Quantum Max Cut on the Chvátal graph

On 12 qubits, hᵢⱼ = (1 − SWAPᵢⱼ)/2 projects on a singlet. Bound the top eigenvalue λ of Σ hᵢⱼ over the 24 edges 1–2, 1–5, 1–7, 1–10, 2–3, 2–6, 2–8, 3–4, 3–7, 3–9, 4–5, 4–8, 4–10, 5–6, 5–9, 6–11, 6–12, 7–11, 7–12, 8–9, 8–12, 9–11, 10–11, 10–12.

Bounds are rounded outwards (lower ones down, upper ones up). Percentages come from the printed bounds, and the share of λ that the matching achieves is rounded down.

Any state's score bounds λ from below. A maximum cut, {1,2,4,9,11,12} | {3,5,6,7,8,10}, misses 1–2, 3–7, 5–6, 9–11, and scores 20/2 as a product state. Singlets on the matching 1–10, 2–8, 3–9, 4–5, 6–12, 7–11 leave 1/4 on the other edges, and score 6 + 18/4 = 10.5.

From above, a star of d edges has Σh ≤ (d+1)/2, so the positive parts of 2⟨h⟩ − 1 form a fractional matching. Its dual, yᵢ + yⱼ ≥ 1 with y = 1/2 on every vertex, gives λ ≤ (24 + 6)/2 = 15.

Squares of Hermitian operators are nonnegative, and expand by h² = h and {hᵢⱼ, hᵢₖ} = (hᵢⱼ + hᵢₖ − hⱼₖ)/2. Images are under the 8 symmetries generated by (1 2)(3 7)(4 12)(5 6)(8 10)(9 11) and (2 5)(3 4)(7 10)(8 9)(11 12).
  (5 − 2(h₁,₂ + h₁,₅ + h₁,₇ + h₁,₁₀))² = 25 − 10(h₁,₂ + h₁,₅ + h₁,₇ + h₁,₁₀) − 2(h₂,₅ + h₂,₇ + h₂,₁₀ + h₅,₇ + h₅,₁₀ + h₇,₁₀), weight 1, 4 images
  (5 − 2(h₁,₇ + h₃,₇ + h₇,₁₁ + h₇,₁₂))² = 25 − 10(h₁,₇ + h₃,₇ + h₇,₁₁ + h₇,₁₂) − 2(h₁,₃ + h₁,₁₁ + h₁,₁₂ + h₃,₁₁ + h₃,₁₂ + h₁₁,₁₂), weight 1, 8 images
The weighted sum is ≥ 0, with constant 4×25 + 8×25 = 300. Dropping non-edges, each coefficient of −h should reach 20:
  1–2, 1–5, 2–6, 5–6: 2×10 = 20
  8 edges like 1–7: 2×10 = 20
  3–4, 7–12, 8–9, 10–11: 2×10 = 20
  3–7, 4–10, 8–12, 9–11: 2×10 = 20
  3–9, 4–8, 7–11, 10–12: 2×10 = 20
So λ ≤ 300/20 = 15.

Diagonalization certifies 13.2365 ≤ λ ≤ 13.2366. Measured from the lower end, the stars are 13% off and these squares 13%. At level k of a hierarchy, a semidefinite program finds the best sum of squares of degree-k polynomials in Paulis or swaps:
  Pauli level 1 (12 moments): λ ≤ 19.1020, 44% off
  swap level 1 (224 moments): λ ≤ 13.7006, 3.5% off
  Pauli level 2 (224 moments, 0.3 s): λ ≤ 13.4745, 1.8% off

Uncertified ⟨h⟩ at swap level 1 (in brackets, the top eigenstate), for one edge of each symmetry class: 0.51 (0.34) on 1–2, 0.62 (0.70) on 1–7, 0.57 (0.57) on 3–4, 0.52 (0.39) on 3–7, 0.59 (0.60) on 3–9.

Total spin 6 scores 0. For each lower total spin S, the top eigenvalue, and its bound from swap level 1 with ⟨hS²⟩ = S(S+1)⟨h⟩ imposed:
  S = 5, irrep [11,1], dimension 12 − 1 = 11: 3.5; bound 3.682
  S = 4, irrep [10,2], dimension 66 − 12 = 54: 6.674; bound 7.055
  S = 3, irrep [9,3], dimension 220 − 66 = 154: 9.091; bound 9.764
  S = 2, irrep [8,4], dimension 495 − 220 = 275: 11.199; bound 11.781
  S = 1, irrep [7,5], dimension 792 − 495 = 297: 12.490; bound 13.104
  S = 0, irrep [6,6], dimension 924 − 792 = 132: 13.237; bound 13.698
Only S = 0 has a bound reaching λ.

By the printed squares alone, the matching achieves 10.5/15 ≥ 70.0% of λ.